Temple and Schur bounds for V₅ as a strip of 3 edge-sharing triangles

Sites 1, 5 are V³⁺ (s = 1); sites 2, 3, 4 are V⁴⁺ (s = 1/2). H = Σ J Sᵢ·Sⱼ over 7 bonds (model values, cm⁻¹):
J = 44 on 3–4
J = 40 on 1–3, 3–5
J = 35 on 2–3
J = 20 on 1–2, 2–4, 4–5
Bound E(S), the lowest energy of total spin S, and find the ground state's spin.

Bounds are rounded outwards (lower ones down, upper ones up), and the squared elements w and the terms of Schur's sum are rounded up. Errors and differences come from the printed numbers.

With S(…) summing spins, H is H₀ = 20 S₁·S₂ + 20 S₄·S₅ + 40 S(1,2,4,5)·S₃ plus V = −5 S₂·S₃ + 20 S₂·S₄ + 4 S₃·S₄. If S(1,2), S(4,5) and S(1,2,4,5) have spins a, b and c, H₀ has Kambe's levels ε = 10 a(a+1) + 10 b(b+1) − 20 c(c+1) + 20 S(S+1) − 70. Piece by piece,
  4 S₄·S(2,3) ≥ −4×(1/2)×(1 + 1) = −4
  −5 S₂·S₃ ≥ −5×(1/2)×(1/2) = −1.25
  16 S₂·S₄ ≥ −16×(1/2)×(1/2 + 1) = −12
Pairs in several pieces get their full J: 16 + 4 = 20 on 2–4. So V ≥ −4 − 1.25 − 12 = −17.25.

By Weyl, a sector's nth level is at least its nth ε − 17.25; ρ is this bound for n = 2. Its first Kambe state has ⟨H⟩ = η ≥ E, where each bond of V adds J × projection factors × the dot product of the groups it joins. V's squared elements w to other states follow from 6j symbols, and only nonzero ones are listed. Temple gives E ≥ η − Σw/(ρ − η) if η < ρ. The Schur complement gives E ≥ L if L < ρ and Σ w/(ε − 17.25 − L) ≤ η − L.

S = 1/2, 6 multiplets: (a, b, c) = (1/2, 1/2, 1) at ε = −80, (1/2, 3/2, 1) at −50, (3/2, 1/2, 1) at −50, (1/2, 1/2, 0) at −40, …
  η = −80 − 5×(−1/6)×(−1) + 20×(−1/3)×(−1/3)×(1/4) + 4×(−1/6)×(−1) = −1433/18, between −79.612 and −79.611, and ρ = −67.25.
  To (1/2, 3/2, 1) at −50: w = (2×20 + 3×4)²×1/162 < 16.7
  To (3/2, 1/2, 1) at −50: w = (−3×5 + 2×20)²×1/162 < 3.859
  To (1/2, 1/2, 0) at −40: w = (−5 − 4)²×1/48 = 1.6875
  To (3/2, 3/2, 1) at −20: w = 20²×10/81 < 49.39
  Temple: E ≥ −79.612 − 71.6365/12.361 ≥ −85.41.
  Schur: L = −82.16 works, as 16.7/14.91 + 3.859/14.91 + 1.6875/24.91 + 49.39/44.91 ≤ 1.121 + 0.259 + 0.068 + 1.1 = 2.548 ≤ 2.548.

S = 3/2, 7 multiplets: (a, b, c) = (1/2, 3/2, 2) at ε = −70, (3/2, 1/2, 2) at −70, (3/2, 3/2, 2) at −40, (1/2, 1/2, 1) at −20, …
  η = −70 − 5×(−1/12)×(−3/2) + 20×(−1/3)×(1/3)×(3/4) + 4×(1/4)×(−3/2) = −1771/24, between −73.792 and −73.791. The lowest ε is degenerate, so Weyl's E ≥ −87.25 stands.

S = 5/2, 4 multiplets: (a, b, c) = (3/2, 3/2, 3) at ε = −60, (1/2, 3/2, 2) at 30, (3/2, 1/2, 2) at 30, (3/2, 3/2, 2) at 60.
  η = −60 − 5×(1/6)×(−2) + 20×(1/3)×(1/3)×(9/4) + 4×(1/6)×(−2) = −164/3, between −54.667 and −54.666, and ρ = 12.75.
  To (1/2, 3/2, 2) at 30: w = 5²×7/36 < 4.862
  To (3/2, 1/2, 2) at 30: w = 4²×7/36 < 3.112
  To (3/2, 3/2, 2) at 60: w = (−5 − 4)²×7/144 = 3.9375
  Temple: E ≥ −54.667 − 11.9115/67.416 ≥ −54.85.
  Schur: L = −54.83 works, as 4.862/67.58 + 3.112/67.58 + 3.9375/97.58 ≤ 0.072 + 0.047 + 0.041 = 0.16 ≤ 0.163.

Diagonalization certifies −81.55588 ≤ E(1/2) ≤ −81.55587. Errors from that upper end, relative to η − E ≈ −79.611 + 81.55587 = 1.94487, with Schur and Ritz keeping the lowest Kambe states exactly:
  Weyl: ≥ −97.25 (807%)
  Temple: ≥ −85.41 (198%)
  1 state: ≥ −82.16 (31%), ≤ −79.611 (100%)
  3 states: ≥ −81.91 (18%), ≤ −80.28 (66%)
  5 states: ≥ −81.55598 (<0.01%), ≤ −81.55494 (0.048%)
With the true second level, about −51.19, in place of ρ, Temple's formula would give −79.611 − 71.6365/28.421 ≈ −82.13, an error of 30%.

For other spins Weyl gives E(7/2) ≥ 62.75 from (3/2, 3/2, 3). That leaves S = 1/2 and 3/2 open. With every sector diagonalized, E(1/2) ≤ −81.55587 and any other spin has E ≥ −81.099, so 1/2 is lowest, by at least 0.45687 cm⁻¹.